Casimir bounds for Mn₇ as a wheel of 6 with spokes to alternate sites

Sites 1, 3, 5 are Mn³⁺ (s = 2); sites 2, 4, 6, 7 are Mn⁴⁺ (s = 3/2). H = Σ J Sᵢ·Sⱼ over 9 bonds (model values, cm⁻¹):
J = 60 on 1–7, 3–7, 5–7
J = 20 on 1–2, 1–6, 2–3, 3–4, 4–5, 5–6
Bound E₀, the lowest of its 32,000 energies, by splitting H into solvable pieces.

Bounds are rounded outwards (lower ones down, upper ones up). Gaps, the slack and its shares come from the printed numbers.

If H is a sum of pieces, E₀ is at least the sum of their lowest eigenvalues. S(A) sums the spins on the sites A, so S(A)² = Σ s(s+1) + 2Σ Sᵢ·Sⱼ. Two such spins of sizes a and b, coupled to c (written a ⊗ b → c), have S(A)·S(B) = [c(c+1) − a(a+1) − b(b+1)]/2. Images are under the 6 symmetries generated by (2 6)(3 5) and (1 3)(4 6).

Minimizing each bond, E₀ ≥ −6×20×(3/2)×(2 + 1) − 3×60×(3/2)×(2 + 1) = −1350. That would need S₇·S(1,3,5) = −3×4.5 = −13.5, below its minimum −10.5.

A star is a site with some of its neighbours. A linear program shares the couplings among stars:
  20 S₁·S(2,6,7) ≥ −20×2×(9/2 + 1) = −220; likewise S₃·S(2,4,7) and S₅·S(4,6,7)
  40 S₇·S(1,3,5) ≥ −40×(3/2)×(6 + 1) = −420
Pairs in several pieces get their full J: 40 + 20 = 60 on 1–7 (and pairs equivalent by symmetry). So E₀ ≥ −3×220 − 420 = −1080. Bicliques such as S(1,3)·S(2,7) gain nothing.

Any state's mean energy bounds E₀ from above. A collinear state with 2, 4, 6, 7 down satisfies every bond and gives −3×180 − 6×60 = −900. In a coupled state Sᵢ acts as gᵢS(A) (projection theorem), with g = 1 at first. Joining A to B adds the energy K times the product S(A)·S(B), where K = Σ J gᵢgⱼ over the bonds between them:
  Align S(1,3,5) to 6: g = 1/3.
  Align S(2,4,6,7) to 6: g = 1/4.
  S(1,3,5) with S(2,4,6,7), 6 ⊗ 6 → 0: product (0 − 42 − 42)/2 = −42, K = 6×20×(1/4)×(1/3) + 3×60×(1/4)×(1/3) = 25, energy −1050.
So E₀ ≤ −1050, with S = 0.

method | certified E₀ | relative gap to −1062.01
9 bonds | ≥ −1350.0 | 27%
+ 19 stars | ≥ −1080.0 | 1.7%
+ 3 bicliques | ≥ −1080.0 | 1.7%
+ mixtures of S(A)², S(B)², S(A)·S(B) (<0.1 s) | ≥ −1080.0 | 1.7%
SDP, ⟨O†O⟩ ≥ 0 for O linear in the spins (6 moments, <0.1 s) | ≥ −1423.1 | 34%
SDP, O quadratic (56 moments, <0.1 s) | ≥ −1062.96 | 0.089%
collinear | ≤ −900.0 | 15%
coupled | ≤ −1050.0 | 1.1%
diagonalization (blocks ≤ 664, 0.5 s) | −1062.02 to −1062.01 | 0

Uncertified ⟨Sᵢ·Sⱼ⟩, averaged over images, in the ground state (coupled state in brackets): −3.64 (−3.50) on 1–2, −3.47 (−3.50) on 1–7. The last split's slack, −1062.01 + 1080 = 17.99, divides among its pieces by how far their means in that state (from unrounded correlations) exceed their minima:
piece | mean | minimum | share with images
20 S₁·S(2,6,7) | −215.04 | −220 | 83%
40 S₇·S(1,3,5) | −416.9 | −420 | 17%

Diagonalization finds S = 0 for the ground state. It puts other total spins, led by 1, above −1045.4, so at least 16.61 cm⁻¹ higher.